Testing the correlations of five spins 1/2

Let Cᵢⱼ = 4⟨Sᵢ·Sⱼ⟩, with ħ = 1. Does any state have these values?
  (a) C₁₂ = −0.6, C₁₃ = −0.4, C₁₄ = −0.8, C₁₅ = −1.3, C₂₃ = 0, C₂₄ = −1.6, C₂₅ = −1.1, C₃₄ = −1.4, C₃₅ = −1.3, C₄₅ = −0.3
  (b) C₁₂ = −0.4, C₁₃ = −0.3, C₁₄ = −0.1, C₁₅ = −0.7, C₂₃ = −2.3, C₂₄ = −0.5, C₂₅ = −0.1, C₃₄ = −0.2, C₃₅ = −0.5, C₄₅ = −2.2
  (c) C₁₂ = 0, C₁₃ = −0.8, C₁₄ = −1.6, C₁₅ = −0.5, C₂₃ = −2, C₂₄ = −0.8, C₂₅ = −0.6, C₃₄ = −0.2, C₃₅ = −0.3, C₄₅ = −0.8

(a) Each lies in a pair's range, [−3, 1]. The total spin S of a group fixes Σ Sᵢ·Sⱼ over its pairs at [S(S+1) − Σ s(s+1)]/2, and two groups with largest spins a ≥ b have a scalar product of at least −b(a + 1). So sums of C have floors, which the tables test on each group of sites.

For three sites, the sum over all pairs is at least 4·(3/4 − 3·(3/4))/2, at S = 1/2. The sum from each site in turn to the rest, such as C₁₂ + C₁₃, is at least 4·(−1/2)·2.
sites | all pairs ≥ −3 | each site with the rest ≥ −4
1 2 3 | −1 | −1, −0.6, −0.4
1 2 4 | −3 | −1.4, −2.2, −2.4
1 2 5 | −3 | −1.9, −1.7, −2.4
1 3 4 | −2.6 | −1.2, −1.8, −2.2
1 3 5 | −3 | −1.7, −1.7, −2.6
1 4 5 | −2.4 | −2.1, −1.1, −1.6
2 3 4 | −3 | −1.6, −1.4, −3
2 3 5 | −2.4 | −1.1, −1.3, −2.4
2 4 5 | −3 | −2.7, −1.9, −1.4
3 4 5 | −3 | −2.7, −1.7, −1.6

For four sites, the sum over all pairs is at least 4·(0 − 4·(3/4))/2, at S = 0. The sum from each site in turn to the rest, such as C₁₂ + C₁₃ + C₁₄, is at least 4·(−1/2)·(5/2). The three ways of splitting them into two pairs give sums such as C₁₃ + C₁₄ + C₂₃ + C₂₄, of at least 4·(−1)·2.
sites | all pairs ≥ −6 | each site with the rest ≥ −5 | two against two ≥ −8
1 2 3 4 | −4.8 | −1.8, −2.2, −1.8, −3.8 | −2.8, −2.8, −4
1 2 3 5 | −4.7 | −2.3, −1.7, −1.7, −3.7 | −2.8, −3.2, −3.4
1 2 4 5 | −5.7 | −2.7, −3.3, −2.7, −2.7 | −4.8, −3.8, −2.8
1 3 4 5 | −5.5 | −2.5, −3.1, −2.5, −2.9 | −4.8, −3.4, −2.8
2 3 4 5 | −5.7 | −2.7, −2.7, −3.3, −2.7 | −5.4, −2.8, −3.2

For five sites, the sum over all pairs is at least 4·(3/4 − 5·(3/4))/2, at S = 1/2. The sum from each site in turn to the rest, such as C₁₂ + C₁₃ + C₁₄ + C₁₅, is at least 4·(−1/2)·3.
sites | all pairs ≥ −6 | each site with the rest ≥ −6
1 2 3 4 5 | −8.8 | −3.1, −3.3, −3.1, −4.1, −4

So no state has them: C₁₂ + C₁₃ + C₁₄ + C₁₅ + C₂₃ + C₂₄ + C₂₅ + C₃₄ + C₃₅ + C₄₅ = −0.6 − 0.4 − 0.8 − 1.3 − 1.6 − 1.1 − 1.4 − 1.3 − 0.3 = −8.8 is 47% beyond its floor.

(b) Each lies in a pair's range, [−3, 1].

sites | all pairs ≥ −3 | each site with the rest ≥ −4
1 2 3 | −3 | −0.7, −2.7, −2.6
1 2 4 | −1 | −0.5, −0.9, −0.6
1 2 5 | −1.2 | −1.1, −0.5, −0.8
1 3 4 | −0.6 | −0.4, −0.5, −0.3
1 3 5 | −1.5 | −1, −0.8, −1.2
1 4 5 | −3 | −0.8, −2.3, −2.9
2 3 4 | −3 | −2.8, −2.5, −0.7
2 3 5 | −2.9 | −2.4, −2.8, −0.6
2 4 5 | −2.8 | −0.6, −2.7, −2.3
3 4 5 | −2.9 | −0.7, −2.4, −2.7

sites | all pairs ≥ −6 | each site with the rest ≥ −5 | two against two ≥ −8
1 2 3 4 | −3.8 | −0.8, −3.2, −2.8, −0.8 | −3.2, −3, −1.4
1 2 3 5 | −4.3 | −1.4, −2.8, −3.1, −1.3 | −3.4, −3.9, −1.3
1 2 4 5 | −4 | −1.2, −1, −2.8, −3 | −1.4, −3.8, −2.8
1 3 4 5 | −4 | −1.1, −1, −2.5, −3.4 | −1.5, −3.4, −3.1
2 3 4 5 | −5.8 | −2.9, −3, −2.9, −2.8 | −1.3, −4.8, −5.5

sites | all pairs ≥ −6 | each site with the rest ≥ −6
1 2 3 4 5 | −7.3 | −1.5, −3.3, −3.3, −3, −3.5

So no state has them: C₁₂ + C₁₃ + C₁₄ + C₁₅ + C₂₃ + C₂₄ + C₂₅ + C₃₄ + C₃₅ + C₄₅ = −0.4 − 0.3 − 0.1 − 0.7 − 2.3 − 0.5 − 0.1 − 0.2 − 0.5 − 2.2 = −7.3 is 22% beyond its floor.

(c) Each lies in a pair's range, [−3, 1].

sites | all pairs ≥ −3 | each site with the rest ≥ −4
1 2 3 | −2.8 | −0.8, −2, −2.8
1 2 4 | −2.4 | −1.6, −0.8, −2.4
1 2 5 | −1.1 | −0.5, −0.6, −1.1
1 3 4 | −2.6 | −2.4, −1, −1.8
1 3 5 | −1.6 | −1.3, −1.1, −0.8
1 4 5 | −2.9 | −2.1, −2.4, −1.3
2 3 4 | −3 | −2.8, −2.2, −1
2 3 5 | −2.9 | −2.6, −2.3, −0.9
2 4 5 | −2.2 | −1.4, −1.6, −1.4
3 4 5 | −1.3 | −0.5, −1, −1.1

sites | all pairs ≥ −6 | each site with the rest ≥ −5 | two against two ≥ −8
1 2 3 4 | −5.4 | −2.4, −2.8, −3, −2.6 | −5.2, −3.8, −1.8
1 2 3 5 | −4.2 | −1.3, −2.6, −3.1, −1.4 | −3.9, −2.8, −1.7
1 2 4 5 | −4.3 | −2.1, −1.4, −3.2, −1.9 | −3.5, −2.1, −3
1 3 4 5 | −4.2 | −2.9, −1.3, −2.6, −1.6 | −2.6, −2.3, −3.5
2 3 4 5 | −4.7 | −3.4, −2.5, −1.8, −1.7 | −1.9, −3.6, −3.9

sites | all pairs ≥ −6 | each site with the rest ≥ −6
1 2 3 4 5 | −7.6 | −2.9, −3.4, −3.3, −3.4, −2.2

So no state has them: C₁₂ + C₁₃ + C₁₄ + C₁₅ + C₂₃ + C₂₄ + C₂₅ + C₃₄ + C₃₅ + C₄₅ = −0.8 − 1.6 − 0.5 − 2 − 0.8 − 0.6 − 0.2 − 0.3 − 0.8 = −7.6 is 27% beyond its floor.